Ground state of a quantum graph with one independent loop and six Dirichlet ends

The wires are AB, AC, AI, BD, DE, DF, EG, GH, GJ, HI, JK, KL, KM, BO, EO, GO, HO, IO, JO of length 1. On each, the Hamiltonian is −d²/dx². At an end marked O, ψ = 0. At the vertices A to M, ψ is continuous and its outgoing slopes add up to zero. Bound the lowest level λ₁.

Bounds are rounded outwards (lower ones down, upper ones up), and the tabulated energies are rounded up. Gaps come from the printed bounds.

The total length is 19, and cutting AC, DF, JK, KL or KM would isolate a part from O, so rearrangement onto an interval with one free end gives λ₁ ≥ π²/1444 ≥ 0.00683.

The torsion function w solves −w″ = 1. Its vertex values, named after the vertices, obey Σ(own − neighbour's)/ℓ = Σℓ/2, summed over a vertex's wires, of lengths ℓ:

6A − 2B − 2C − 2I = 3
−2A + 6B − 2D = 3
−2A + 2C = 1
−2B + 6D − 2E − 2F = 3
−2D + 6E − 2G = 3
−2D + 2F = 1
−E + 4G − H − J = 2
−2G + 6H − 2I = 3
−2A − 2H + 6I = 3
−2G + 6J − 2K = 3
−2J + 6K − 2L − 2M = 3
−2K + 2L = 1
−2K + 2M = 1

So (A, B, C, D, E, F, G, H, I, J, K, L, M) = (2320, 1871, 2630, 2363, 1615, 2673, 1552, 1337, 1529, 2016, 3566, 3876, 3876)/620.

wire | ℓ | w, with x from the first end | maximum | ∫w | ∫w²
AB | 1 | 116/31 − 139x/620 − x²/2 | 116/31 at A | 3.463 | 12.039
AC | 1 | 116/31 + x − x²/2 | 4.242 at C | 4.075 | 16.630
AI | 1 | 116/31 − 481x/620 − x²/2 | 116/31 at A | 3.187 | 10.296
BD | 1 | 1871/620 + 401x/310 − x²/2 | 3.811 at D | 3.498 | 12.289
DE | 1 | 2363/620 − 219x/310 − x²/2 | 3.811 at D | 3.291 | 10.956
DF | 1 | 2363/620 + x − x²/2 | 4.311 at F | 4.145 | 17.200
EG | 1 | 323/124 + 247x/620 − x²/2 | 2.684 at x = 247/620 | 2.637 | 6.958
GH | 1 | 388/155 + 19x/124 − x²/2 | 2.515 at x = 19/124 | 2.413 | 5.835
GJ | 1 | 388/155 + 387x/310 − x²/2 | 3.252 at J | 2.961 | 8.814
HI | 1 | 1337/620 + 251x/310 − x²/2 | 2.484 at x = 251/310 | 2.395 | 5.744
JK | 1 | 504/155 + 3x − x²/2 | 5.752 at K | 4.585 | 21.544
KL | 1 | 1783/310 + x − x²/2 | 6.252 at L | 6.085 | 37.049
KM | 1 | 1783/310 + x − x²/2 | 6.252 at M | 6.085 | 37.049
BO | 1 | 1871/620 − 1561x/620 − x²/2 | 3.018 at B | 1.592 | 3.295
EO | 1 | 323/124 − 261x/124 − x²/2 | 2.605 at E | 1.386 | 2.487
GO | 1 | 388/155 − 621x/310 − x²/2 | 2.503 at G | 1.335 | 2.306
HO | 1 | 1337/620 − 1027x/620 − x²/2 | 2.156 at H | 1.162 | 1.738
IO | 1 | 1529/620 − 1219x/620 − x²/2 | 2.466 at I | 1.316 | 2.241
JO | 1 | 504/155 − 853x/310 − x²/2 | 3.252 at J | 1.709 | 3.804

For a positive function, the least value of −w″/w is a lower bound (Barta), so λ₁ ≥ 1/max w ≥ 0.1599. As a trial state, w gives λ₁ ≤ ∫w/∫w² ≈ 57.320/218.27, at most 0.2627.

Grounding one more vertex (ψ = 0 there) gives a lowest level of at most λ₂. The new torsion function peaks at 6.108 for A, 6.098 for B, 6.177 for C, 6.001 for D, 5.825 for E, 6.123 for F, 5 for G, 5.894 for H, 6.078 for I, 187/46 for J, 4.126 for K, 4.179 for L and 4.179 for M. With J grounded it has A = 82/23, B = 263/92, C = 187/46, D = 323/92, E = 199/92, F = 369/92, G = 34/23, H = 7/4, I = 209/92, K = 5/2, L = 3, M = 3 and peaks at C, so Barta gives λ₂ ≥ 0.245.

The energy of w is 57.320/218.27 ≈ 0.26261, and its variance is 19/218.27 − 0.26261² ≈ 0.01808. Temple's inequality needs λ₂ above that energy, so 0.245 is of no use with w. Each further step solves −v″ = w and replaces w by v. The table gives its energy and variance, and Temple's bound both with λ₂ ≥ 0.245 and with λ₂ ≥ 0.341, which an exact count of levels proves.

step | upper | variance | lower, with 0.245 | with 0.341 | smaller gap/upper | time so far
1 | 0.26261 | 0.01808 | no bound | 0.0319 | 88% | <1 ms
2 | 0.2361 | 0.00227 | no bound | 0.2144 | 9.2% | 3 ms
3 | 0.2254 | 0.0009715 | 0.1758 | 0.2169 | 3.8% | 5 ms
4 | 0.22059 | 0.000421 | 0.2033 | 0.2170 | 1.6% | 9 ms

With the bound on λ₂ at 1.55 times the last energy, this converges slowly. On a wire of length ℓ, a solution of energy k² is fixed by its end values, which allows an exact count. The number of levels below k² is Σ⌊kℓ/π⌋ plus the number of negative Gaussian pivots of the vertex matrix with diagonal Σ cot kℓ and off-diagonals −1/sin kℓ.

Here every kℓ is below π, so only the pivots count.

k | pivots, A to M | count
0.4659 | 5.97, 5.14, 1.02, 4.87, 4.95, 0.764, 6.68, 5.22, 2.70, 5.04, 4.98, 0.994, 0.00019 | 0
0.466 | 5.96, 5.13, 1.02, 4.87, 4.95, 0.763, 6.68, 5.22, 2.70, 5.04, 4.98, 0.994, −0.00032 | 1

The count alone gives 0.217062 ≤ λ₁ ≤ 0.217156.